Three-spin clusters in a Heisenberg magnet on an open chain of nine sites

Site i has spin sᵢ and spin vector Sᵢ (ħ = 1). Enclose the lowest eigenvalue E₀ of
  (a) H = 3S₁·S₂ + 2S₂·S₃ + 2S₃·S₄ + S₄·S₅ + 3S₅·S₆ + 3S₆·S₇ + S₇·S₈ + 3S₈·S₉, with all spins 1/2
  (b) H = 3S₁·S₂ + 2S₂·S₃ + 3S₃·S₄ + 3S₄·S₅ + 3S₅·S₆ + 3S₆·S₇ + 2S₇·S₈ + 3S₈·S₉, with all spins 1/2
  (c) H = 3S₁·S₂ − S₂·S₃ + 3S₃·S₄ + 3S₄·S₅ + 3S₅·S₆ − S₆·S₇ + S₇·S₈ − S₈·S₉, with all spins 1/2

Bounds are rounded outwards (lower ones down, upper ones up). Percentages come from the rounded numbers as printed.

(a) Giving each term its own lowest eigenvalue, E₀ ≥ −27/2. On the doublets of three spins ½, the swaps 2Sᵢ·Sⱼ + ½ act as reflections in mirrors 60° apart. So a cluster with couplings u, v, w has the levels −(u + v + w)/4 ± R/2, with R² = u² + v² + w² − uv − uw − vw, and a quartet at (u + v + w)/4. Split H into these parts:
  3S₁·S₂ + (7/4)S₂·S₃ has R² = 9 + 49/16 − 21/4 = 109/16, minimum −19/16 − √109/8
  (1/4)S₂·S₃ + (1/2)S₃·S₄ has R² = 1/16 + 1/4 − 1/8 = 3/16, minimum −3/16 − √3/8
  (3/2)S₃·S₄ + S₄·S₅ has R² = 9/4 + 1 − 3/2 = 7/4, minimum −5/8 − √7/4
  3S₅·S₆ + 3S₆·S₇ has R² = 9 + 9 − 9 = 9, minimum −3
  S₇·S₈ + 3S₈·S₉ has R² = 1 + 9 − 3 = 7, minimum −1 − √7/2
The shared terms add up: 7/4 + 1/4 = 2 for S₂·S₃; 1/2 + 3/2 = 2 for S₃·S₄. So E₀ ≥ −9.5059.

For an upper bound, take the state with
  S₆ and S₅ + S₇ (spin 1) coupled to spin 1/2 up, with scalar product −1 and ⟨S₅ᶻ⟩ = ⟨S₇ᶻ⟩ = 1/3, ⟨S₆ᶻ⟩ = −1/6
  the singlets S₁·S₂ = S₃·S₄ = S₈·S₉ = −3/4
In a group of sites at its largest spin p, Sᵢ acts as sᵢ/p times the group's spin, and an inner bond gives sᵢsⱼ. The moments follow from a rule: if spins p and q are coupled to total spin S with Sᶻ = S, the first has the mean z component [S(S+1) + p(p+1) − q(q+1)]/(2S + 2). A bond between separate factors of the state gives ⟨Sᵢᶻ⟩⟨Sⱼᶻ⟩. This gives ⟨H⟩ = 3·(−3/4) + 2·(−3/4) + 3·(−1/2) + 3·(−1/2) + 3·(−3/4) = −9.

Hence −9.5059 ≤ E₀ ≤ −9, a gap of 5.6% of the trial energy's depth below the spectrum's mean (at 0). Numerically (uncertified) E₀ ≈ −9.3079, so the upper bound has 61% of the slack.

(b) Term by term, E₀ ≥ −33/2. Split H into these parts:
  3S₁·S₂ + 2S₂·S₃ has R² = 9 + 4 − 6 = 7, minimum −5/4 − √7/2
  3S₃·S₄ + 3S₄·S₅ has R² = 9, minimum −3
  3S₅·S₆ + 3S₆·S₇ has R² = 9, minimum −3
  2S₇·S₈ + 3S₈·S₉ has R² = 4 + 9 − 6 = 7, minimum −5/4 − √7/2
So E₀ ≥ −17/2 − √7 ≥ −11.1458.

For an upper bound, take a + b − c, where a = (1,2)(3,4)(5,6)(8,9), b = (1,2)(4,5)(6,7)(8,9), c = (1,2)(3,4)(6,7)(8,9) are products of singlets (↑↓ − ↓↑)/√2, with the free spin up. Between two of them, Sᵢ·Sⱼ is −3/4 or 3/4 times the overlap if their bonds link i to j in an odd or even number of steps, and otherwise 0. So
  ⟨a|H|a⟩ = (3/4)(−3 − 3 − 3 − 3) = −9
  ⟨a|b⟩ = 1/4, ⟨a|H|b⟩ = (3/16)(−3 − 3 − 3 − 3 − 3 − 3) = −27/8
  ⟨a|c⟩ = −1/2, ⟨a|H|c⟩ = (−3/8)(−3 − 3 − 3 − 3 − 3) = 45/8
  ⟨b|H|b⟩ = (3/4)(−3 − 3 − 3 − 3) = −9
  ⟨b|c⟩ = −1/2, ⟨b|H|c⟩ = (−3/8)(−3 − 3 − 3 − 3 − 3) = 45/8
  ⟨c|H|c⟩ = (3/4)(−3 − 3 − 3 − 3) = −9
and ⟨H⟩ = [−9 + 2·(−27/8) − 2·(45/8) − 9 − 2·(45/8) − 9]/[1 + 2·(1/4) − 2·(−1/2) + 1 − 2·(−1/2) + 1] = −225/22 ≤ −10.2272.

Hence −11.1458 ≤ E₀ ≤ −10.2272, a gap of 9.0% of the trial energy's depth below the spectrum's mean (at 0). Numerically E₀ ≈ −10.6698, so the lower bound has 52% of the slack.

(c) Term by term, E₀ ≥ −21/2. Split H into these parts:
  3S₁·S₂ − S₂·S₃ has R² = 9 + 1 + 3 = 13, minimum −1/2 − √13/2
  3S₃·S₄ + (5/3)S₄·S₅ has R² = 9 + 25/9 − 5 = 61/9, minimum −7/6 − √61/6
  (4/3)S₄·S₅ + (8/3)S₅·S₆ has R² = 16/9 + 64/9 − 32/9 = 16/3, minimum −1 − 2√3/3
  (1/3)S₅·S₆ − (1/2)S₆·S₇ has R² = 1/9 + 1/4 + 1/6 = 19/36, minimum 1/24 − √19/12
  −(1/2)S₆·S₇ + (1/3)S₇·S₈ has R² = 1/4 + 1/9 + 1/6 = 19/36, minimum 1/24 − √19/12
  (2/3)S₇·S₈ − S₈·S₉ has R² = 4/9 + 1 + 2/3 = 19/9, minimum 1/12 − √19/6
Here 5/3 + 4/3 = 3 for S₄·S₅; 8/3 + 1/3 = 3 for S₅·S₆; −1/2 − 1/2 = −1 for S₆·S₇; 1/3 + 2/3 = 1 for S₇·S₈. So E₀ ≥ −5/2 − 2√3/3 − √13/2 − √19/3 − √61/6 ≥ −8.2122.

For an upper bound, take 3a − b, where a = (1,2)(3,4)(5,6)(7,8), b = (1,2)(3,6)(4,5)(7,8). So
  ⟨a|H|a⟩ = (3/4)(−3 − 3 − 3 − 1) = −15/2
  ⟨a|b⟩ = −1/2, ⟨a|H|b⟩ = (−3/8)(−3 − 3 − 3 − 3 − 1) = 39/8
  ⟨b|H|b⟩ = (3/4)(−3 − 3 − 1) = −21/4
and ⟨H⟩ = [9·(−15/2) − 6·(39/8) − 21/4]/[9 − 6·(−1/2) + 1] = −102/13 ≤ −7.8461.

Hence −8.2122 ≤ E₀ ≤ −7.8461, a gap of 4.7% of the trial energy's depth below the spectrum's mean (at 0). Numerically E₀ ≈ −8.0428, so the upper bound has 54% of the slack.